Local energies of the spin-1 XXZ sawtooth chain

Each cell n ∈ ℤ has spins aₙ and bₙ of length 1 (ħ = 1), and

H = Σₙ [aˣₙbˣₙ + aʸₙbʸₙ + bˣₙaˣₙ₊₁ + bʸₙaʸₙ₊₁ + 0.5 (aᶻₙbᶻₙ + bᶻₙaᶻₙ₊₁) + 1.5 (aˣₙaˣₙ₊₁ + aʸₙaʸₙ₊₁) + 0.75 aᶻₙaᶻₙ₊₁].

Bound the ground-state energy per cell, e, by Barta's inequality with Jastrow functions.

Bounds are rounded outwards (lower ones down, upper ones up). Gaps come from the printed bounds.

No pattern of turns by π about z, repeating every one or two cells, makes all off-diagonal elements negative. So replace each by minus its size, which gives an energy e′ ≤ e. The gaps below include e − e′. The ground state is then nonnegative, so for any ψ > 0, e′ is an average of the local energy Hψ/ψ per cell over configurations, and at least its minimum. For spins of length s and z component m, put ψ = φ Π √binomial(2s, s + m). A step from m to m ± 1 then contributes s ∓ m in place of a square root. A pattern lists the sites in the order a₁, b₁, a₂, … and repeats. In patterns, +, 0 and − are m = 1, 0 and −1.

For φ = 1 the local energy is 1.75 on ++, −1.25 on +0, −4.25 on +−, −3.5 on 0+, −5.75 on ++−+ and −5 on +−0−, and a search of all patterns finds nothing lower than −5.75.

For φ = Πₙ u^((aᶻₙ)²) v^((bᶻₙ)²), lowering aᶻₙ and raising bᶻₙ multiplies φ by u^(−2aᶻₙ + 1) v^(2bᶻₙ + 1); lowering bᶻₙ and raising aᶻₙ₊₁, by u^(2aᶻₙ₊₁ + 1) v^(−2bᶻₙ + 1); lowering aᶻₙ and raising aᶻₙ₊₁, by u^(−2aᶻₙ + 2aᶻₙ₊₁ + 2) (with the values before the move).

pattern | local energy | at u = 13/11, v = 15/14
++ | 1.75 | 1.7500
+0 | 0.75 − 2u⁻¹v | −1.0632
+− | −0.25 − 4u⁻¹v⁻¹ | −3.4090
0+ | −2uv⁻¹ − 1.5u² | −4.3011
00 | −2uv − 1.5u² | −4.6275
+0−0 | −0.75 − 3u⁻² − 2u⁻¹v | −4.71112
+−0− | −2 − 2u⁻¹v⁻¹ − uv⁻¹ | −4.6825

Each piece of the local energy depends on at most three consecutive spins, so a configuration is a path through overlapping words, and the lowest is a cycle. The table shows a few, including the lowest from a search of them all, the pattern +0−0, so e ≥ −4.7112.

For φ = Πₙ u^(aᶻₙbᶻₙ + bᶻₙaᶻₙ₊₁) v^(aᶻₙaᶻₙ₊₁), lowering aᶻₙ and raising bᶻₙ multiplies φ by u^(−bᶻₙ₋₁ + aᶻₙ − bᶻₙ + aᶻₙ₊₁ − 1) v^(−aᶻₙ₋₁ − aᶻₙ₊₁); lowering bᶻₙ and raising aᶻₙ₊₁, by u^(−aᶻₙ + bᶻₙ − aᶻₙ₊₁ + bᶻₙ₊₁ − 1) v^(aᶻₙ + aᶻₙ₊₂); lowering aᶻₙ and raising aᶻₙ₊₁, by u^(−bᶻₙ₋₁ + bᶻₙ₊₁) v^(−aᶻₙ₋₁ + aᶻₙ − aᶻₙ₊₁ + aᶻₙ₊₂ − 1).

pattern | local energy | at u = 5/6, v = 5/6
++ | 1.75 | 1.7500
+0 | 0.75 − 2uv⁻² | −1.6500
+− | −0.25 − 4u³v⁻² | −3.5833
0+ | −1.5v⁻¹ − 2u | −3.4667
00 | −2u⁻¹ − 1.5v⁻¹ | −4.2000
++−− | −0.75 − 2u⁻¹v² − 3v³ | −4.1528
++0−−0 | 1/12 − (2/3)u⁻² − (5/3)u⁻²v − u⁻¹ | −4.0767
+0−+−0+− | −1.5 − 1.5u²v⁻¹ − 2u² | −4.1389
++−+−++0−−+−+−−0 | −0.625 − 0.5u⁻²v² − 0.75u⁻²v³ − u − 1.5uv − u³ | −4.203704

With words of seven spins, the search finds no cycle below the pattern ++−+−++0−−+−+−−0, so e ≥ −4.2038.

A matrix-product state of bond dimension 32 gives e ≤ −2.240. Each row below optimizes one factor for every product of z components of its type and of even degree. Distances count places in the order above. The factors printed above were simplified, so a row of the same type can do better. A gap is the distance to −2.240 as a fraction of |e| ≈ 2.240.

products | factors | e ≥ | gap | some lowest patterns | time
one site | 2 | −4.676 | 109% | 00, +0−0, 0+−+ | 0.01 s
pairs, distance ≤ 1 | 4 | −4.625 | 106% | 00, +0−0, 0+0− | 0.01 s
pairs, distance ≤ 2 | 6 | −4.176 | 86% | 00, 0+0−, ++0−−0 | 0.05 s
pairs, distance ≤ 3 | 8 | −4.175 | 86% | 00, 0+0−, ++0−−0 | 0.3 s
degree ≤ 4, distance ≤ 1 | 6 | −4.625 | 106% | 00, ++−−, +0−0 | 0.03 s
degree ≤ 4, distance ≤ 2 | 16 | −4.144 | 85% | 00, 0+0−, +++−−− | 0.3 s

So local energies and that state give −4.144 ≤ e ≤ −2.240. The lower bound comes from the optimized factors of the row “degree ≤ 4, distance ≤ 2”, by a separate certificate that is not printed. For comparison, locally translation-invariant density matrices on six spins give e ≥ −2.313 (1 s), a gap of 0.073, which is 26 times narrower than the 1.904 of local energies. Altogether, with those density matrices, −2.313 ≤ e ≤ −2.240.